Four electrons in a triple well, in one dimension

Four electrons (ħ = m = 1) move in the continuum on the whole line, in the potential v(x) = −6/cosh²(x + 2.5) − 6.5/cosh²(x) − 7/cosh²(x − 2.5). They have the softened Coulomb repulsion w(r) = 1/√(r² + 0.0625). E is the lowest singlet, and E′ the lowest triplet.

Bounds, including those on v, orbital energies and Onsager's cost, are rounded outwards (lower ones down, upper ones up). Gaps come from the printed numbers.

Cutting the line at ±7 with Neumann conditions can only lower E, and v ≥ −0.004 outside. With one, two, three or four electrons out there, their repulsion dropped and the rest bounded as below, the energy is at least −14.769 − 0.004 = −14.773, −10.648 − 2 × 0.004 = −10.656, −5.655 − 3 × 0.004 = −5.667 or −4 × 0.004 = −0.016. So a lower bound for |x| < 7 holds on the whole line, up to −14.773.

Inside the cuts, orbitals 1 to 7 have energies of at least −5.655, −5.420, −4.777, −3.486, −2.836, −2.133, −1.205. Dropping w gives E ≥ −2 × 5.655 − 2 × 5.420 = −22.150.

Onsager: w is positive definite, so the four electrons with countercharges 0.7, 0.8 and 1 at −2.5, 0 and 2.5 have energy ≥ 0, self-terms included. In place of their repulsion, v gains 0.7w(|x + 2.5|) + 0.8w(|x|) + w(|x − 2.5|), at a cost of ½(4 + 0.7² + 0.8² + 1²)w(0) + 1.36w(2.5) + 0.7w(5) ≤ 12.942. The new levels inside the cuts give E ≥ −2 × 2.947 − 2 × 2.676 − 12.942 = −24.188, worse than dropping w.

A preliminary trial state gives E ≤ −17.65. Bazley's inequality w ≥ P[P(w + c)⁻¹P]⁻¹P − c holds for any projection P and shift c > 0. If P keeps the orbital products with energy under the cutoff −17.65 + 6c, all others stay at or above −17.65, and a finite matrix gives the bound. Projected singly, the pairs in the orbitals (1,1,2,2), even or odd under exchange, would trade means for harmonic means:
pair | number | ⟨w⟩ | 1/⟨1/(w + 0.15)⟩ − 0.15
(1,1) even | 1 | 1.862 | 1.171
(1,2) odd | 3 | 0.789 − 0.340 ≈ 0.449 | 0.416
(1,2) even | 1 | 0.789 + 0.340 ≈ 1.129 | 0.624
(2,2) even | 1 | 1.781 | 1.045
First order is about −22.150 + 1.862 + 3 × 0.449 + 1.129 + 1.781 ≈ −16.031. The cutoff −16.75 keeps 52 singlets and gives −17.932. The best trial state's main configurations in the first eight orbitals have these uncertified weights.
orbitals | energy | in that matrix's lowest state | in the best trial state
(1,1,2,3) | −2 × 5.655 − 5.420 − 4.777 = −21.507 | 0.8976 | 0.8847
(1,1,2,2) | −2 × 5.655 − 2 × 5.420 = −22.150 | 0.0629 | 0.0580
(1,2,3,7) | −5.655 − 5.420 − 4.777 − 1.205 = −17.057 | 0.0022 | 0.0070
(1,2,3,6) | −5.655 − 5.420 − 4.777 − 2.133 = −17.985 | 0.0024 | 0.0046
(2,3,4,4) | −5.420 − 4.777 − 2 × 3.486 = −17.169 | 0.0010 | 0.0037
(1,1,2,4) | −2 × 5.655 − 5.420 − 3.486 = −20.216 | 0.0038 | 0.0035
(1,1,3,4) | −2 × 5.655 − 4.777 − 3.486 = −19.573 | 0.0022 | 0.0035
all others | – | 0.0279 | 0.0350

Rayleigh–Ritz with walls at ±7 gives upper bounds, and gaps are relative to w's effect, 4.47.
c | cutoff | Neumann states | lower | upper | gap | time
0.15 | −16.75 | 52 | −17.94 | −17.61 | 7.4% | 0.12 s
0.5 | −14.65 | 144 | −17.83 | −17.66 | 3.8% | 0.21 s
1 | −11.65 | 459 | −17.762 | −17.678 | 1.9% | 0.64 s
1.5 | −8.65 | 1147 | −17.736 | −17.684 | 1.2% | 2.2 s
At the fixed cutoff −11.65, c = 0.05 gives −17.815, c = 0.5 gives −17.782, c = 1 gives −17.762 and c = 1.1 gives only the omitted states' −11.65 − 6 × 1.1 = −18.25. Altogether −17.736 ≤ E ≤ −17.684.

The same method encloses the other states.
state | bound without w (inside the cuts) | main orbitals and weight | lower | upper | minus E
lowest triplet | −21.507 | (1,1,2,3), 95% | −17.720 | −17.668 | [−0.036, 0.068]
lowest quintet | −19.338 | (1,2,3,4), 97% | −16.3620 | −16.3527 | [1.3220, 1.3833]

Other repulsions give:
w | E | E′ − E (≥ 0 by Lieb–Mattis)
0.1/√(r² + 0.0625) | [−21.5470, −21.5425] | [0.4355, 0.4425]
0.25/√(r² + 0.0625) | [−20.701, −20.683] | [0.162, 0.192]
0.5/√(r² + 0.0625) | [−19.607, −19.577] | [0, 0.073]
1.5/√(r² + 0.0625) | [−16.02, −15.90] | [0, 0.13]